A sum of squares for the transverse-field Ising model on a graph of six sites and ten bonds

Each site has a spin ½ with Pauli matrices X, Y, Z, and a string is a product of these. Enclose the lowest eigenvalue E₀ of
  (a) H = Z₁Z₂ + Z₁Z₃ − 2Z₂Z₃ + Z₂Z₄ − 2Z₂Z₅ − 2Z₂Z₆ + Z₃Z₄ − 2Z₃Z₅ − 2Z₃Z₆ + Z₅Z₆ − 4X₁ − 2X₂ − 2X₃ − 4X₄ − X₅ − X₆
  (b) H = Z₁Z₂ + Z₁Z₃ + Z₂Z₃ + Z₂Z₄ + 2Z₂Z₅ + 2Z₂Z₆ + Z₃Z₄ + 2Z₃Z₅ + 2Z₃Z₆ + 2Z₅Z₆ − 4X₁ − 4X₂ − 4X₃ − 4X₄ − 2X₅ − 2X₆

Bounds are rounded outwards (lower ones down, upper ones up). Unless stated otherwise, percentages come from the rounded numbers as printed.

(a) Giving each term its own lowest eigenvalue, E₀ ≥ −29. The aim is to write the energy as a constant plus squares A†A, whose means cannot be negative. H is unchanged by the site permutations (1 4), (2 3) and (5 6). Average the ground state over the group that these generate, and write ≃ between operators that then have equal means. Then H ≃ 4Z₁Z₂ − 2Z₂Z₃ − 8Z₂Z₅ + Z₅Z₆ − 8X₁ − 4X₂ − 2X₅. In A†A, two strings with real coefficients leave a cross term only if they commute, and a relative factor i reverses that. Take
  A₁ = 10 − Z₂Z₃ − 2Z₃Z₅ − 6Z₃Z₆ − 4X₃ − 2X₆ − iY₃Z₅ + iZ₂Y₅
    A₁†A₁ = 163 − 20Z₂Z₃ − 48Z₃Z₅ − 120Z₃Z₆ − 76X₃ − 40X₆ + 4Z₂Z₅ + 12Z₂Z₆ + 4Z₂Z₃X₆ + 2Z₂X₃Z₅ + 24Z₅Z₆ + 8Z₃Z₅X₆ − 4Z₂Z₃X₅ + 12X₃Z₅Z₆ + 16X₃X₆ ≃ 163 − 20Z₂Z₃ − 152Z₂Z₅ − 76X₂ − 40X₅ + 2Z₂X₃Z₅ + 24Z₅Z₆ + 8Z₂Z₅X₆ + 12X₂Z₅Z₆ + 16X₂X₅
  A₂ = Z₂Z₆ − 3Z₃Z₆ + 2Z₅Z₆ + 2iY₃Z₅ + 2iZ₂Y₅ − 4iZ₃Y₅
    A₂†A₂ = 38 − 22Z₂Z₃ + 4Z₂Z₅ − 12Z₃Z₅ − 12X₃Z₅Z₆ + 8Z₂X₅Z₆ − 16Z₃X₅Z₆ − 16X₃X₅ ≃ 38 − 22Z₂Z₃ − 8Z₂Z₅ − 12X₂Z₅Z₆ − 8Z₂Z₅X₆ − 16X₂X₅
  A₃ = 4Z₁ + Z₂ + Z₃ − 4iY₁
    A₃†A₃ = 34 + 8Z₁Z₂ + 8Z₁Z₃ − 32X₁ + 2Z₂Z₃ ≃ 34 + 16Z₁Z₂ − 32X₁ + 2Z₂Z₃
Let W = A₁†A₁ + A₂†A₂ + 5A₃†A₃, and compare it with the energy term by term:
operator | coefficient in W | in 20H
Z₁Z₂ | 5·16 = 80 | 80
Z₂Z₃ | −20 − 22 + 5·2 = −32 | −40
Z₂Z₅ | −152 − 8 = −160 | −160
Z₅Z₆ | 24 | 20
X₁ | 5·(−32) = −160 | −160
X₂ | −76 | −80
X₅ | −40 | −40
Z₂X₃Z₅ | 2 | 0
Z₂Z₅X₆ | 8 − 8 = 0 | 0
X₂Z₅Z₆ | 12 − 12 = 0 | 0
X₂X₅ | 16 − 16 = 0 | 0
1 | 163 + 38 + 5·34 = 371 | 0
So 20H ≃ W − 371 − 8Z₂Z₃ − 4Z₅Z₆ − 4X₂ − 2Z₂X₃Z₅. As ⟨W⟩ ≥ 0 and no string's mean exceeds 1 in size, E₀ ≥ (−371 − 8 − 4 − 4 − 2)/20 = −19.45.

For an upper bound, take these blocks side by side (unnormalized, with Z = 1 on ↑):
  3|↑⟩ + 2|↓⟩ on site 1, with ⟨X₁⟩ = 12/13, ⟨Z₁⟩ = 5/13
  |↑↓⟩ + |↓↑⟩ + 7|↓↓⟩ on sites 2 and 3, with ⟨X₂⟩ = ⟨X₃⟩ = 14/51, ⟨Z₂⟩ = ⟨Z₃⟩ = −49/51, ⟨Z₂Z₃⟩ = 47/51
  3|↑⟩ + 2|↓⟩ on site 4, with ⟨X₄⟩ = 12/13, ⟨Z₄⟩ = 5/13
  |↑↓⟩ + |↓↑⟩ + 6|↓↓⟩ on sites 5 and 6, with ⟨X₅⟩ = ⟨X₆⟩ = 6/19, ⟨Z₅⟩ = ⟨Z₆⟩ = −18/19, ⟨Z₅Z₆⟩ = 17/19
A term's mean is the product of its parts' means in the blocks. This gives ⟨H⟩ = (5/13)·(−49/51) + (5/13)·(−49/51) − 2·(47/51) + (−49/51)·(5/13) − 2·(−49/51)·(−18/19) − 2·(−49/51)·(−18/19) + (−49/51)·(5/13) − 2·(−49/51)·(−18/19) − 2·(−49/51)·(−18/19) + 17/19 − 4·(12/13) − 2·(14/51) − 2·(14/51) − 4·(12/13) − 6/19 − 6/19 ≤ −18.8224.

Hence −19.45 ≤ E₀ ≤ −18.8224, a gap of 3.3% of the trial energy's depth below the spectrum's mean (at 0). Numerically (uncertified) E₀ ≈ −18.9729, so the lower bound has 76% of the slack. Of the unrounded lower bound's slack in the ground state, in shares rounded to add up, the squares in turn hold 5%, 22%, 14%, and the leftover terms 59%.

(b) Term by term, E₀ ≥ −35. Average as before. Then H ≃ 4Z₁Z₂ + Z₂Z₃ + 8Z₂Z₅ + 2Z₅Z₆ − 8X₁ − 8X₂ − 4X₅. Take
  A₁ = 4 + Z₂Z₄ + Z₃Z₄ − 4X₄
    A₁² = 34 + 8Z₂Z₄ + 8Z₃Z₄ − 32X₄ + 2Z₂Z₃ ≃ 34 + 16Z₁Z₂ − 32X₁ + 2Z₂Z₃
  A₂ = 3Z₂ + 3Z₃ + 9Z₅ + 3Z₆ − 8iY₅
    A₂†A₂ = 172 + 18Z₂Z₃ + 54Z₂Z₅ + 18Z₂Z₆ + 54Z₃Z₅ + 18Z₃Z₆ + 54Z₅Z₆ − 144X₅ ≃ 172 + 18Z₂Z₃ + 144Z₂Z₅ + 54Z₅Z₆ − 144X₅
  A₃ = 4Z₃ + Z₅ + Z₆ − 4iY₃
    A₃†A₃ = 34 + 8Z₃Z₅ + 8Z₃Z₆ − 32X₃ + 2Z₅Z₆ ≃ 34 + 16Z₂Z₅ − 32X₂ + 2Z₅Z₆
Let W = 9A₁² + A₂†A₂ + 9A₃†A₃:
operator | in W | in 36H
Z₁Z₂ | 9·16 = 144 | 144
Z₂Z₃ | 9·2 + 18 = 36 | 36
Z₂Z₅ | 144 + 9·16 = 288 | 288
Z₅Z₆ | 54 + 9·2 = 72 | 72
X₁ | 9·(−32) = −288 | −288
X₂ | 9·(−32) = −288 | −288
X₅ | −144 | −144
1 | 9·34 + 172 + 9·34 = 784 | 0
So 36H ≃ W − 784. As ⟨W⟩ ≥ 0, E₀ ≥ −196/9 ≥ −21.7778.

For an upper bound, start from the state with X₁ = X₂ = X₃ = X₄ = X₅ = X₆ = 1. With c = cos θ and s = sin θ, U = exp(iθG/2) has U†PU = cP + i·sPG if P anticommutes with G. Apply U in turn for
  G = Y₅Z₆, c₁ = 15/17, s₁ = −8/17
  G = Z₃Y₆, c₂ = 24/25, s₂ = −7/25
  G = Z₂Y₅, c₃ = 24/25, s₃ = −7/25
Only products of the fixed strings have nonzero means in the starting state, so ⟨Z₁Z₂⟩ = ⟨Z₁Z₃⟩ = ⟨Z₂Z₃⟩ = ⟨Z₂Z₄⟩ = ⟨Z₂Z₆⟩ = ⟨Z₃Z₄⟩ = ⟨Z₃Z₅⟩ = 0, ⟨Z₂Z₅⟩ = c₁s₃ = −21/85, ⟨Z₃Z₆⟩ = c₁s₂ = −21/85, ⟨Z₅Z₆⟩ = s₁c₂c₃ = −4608/10625, ⟨X₁⟩ = ⟨X₄⟩ = 1, ⟨X₂⟩ = c₃ = 24/25, ⟨X₃⟩ = c₂ = 24/25, ⟨X₅⟩ = c₁c₃ = 72/85, ⟨X₆⟩ = c₁c₂ = 72/85. This gives ⟨H⟩ = 2·(−21/85) + 2·(−21/85) + 2·(−4608/10625) − 4 − 4·(24/25) − 4·(24/25) − 4 − 2·(72/85) − 2·(72/85) ≤ −20.9238.

Hence −21.7778 ≤ E₀ ≤ −20.9238, a gap of 4.1% of the trial energy's depth below the spectrum's mean (at 0). Numerically E₀ ≈ −21.4429, so the upper bound has 61% of the slack. The squares hold 37%, 19%, 44%.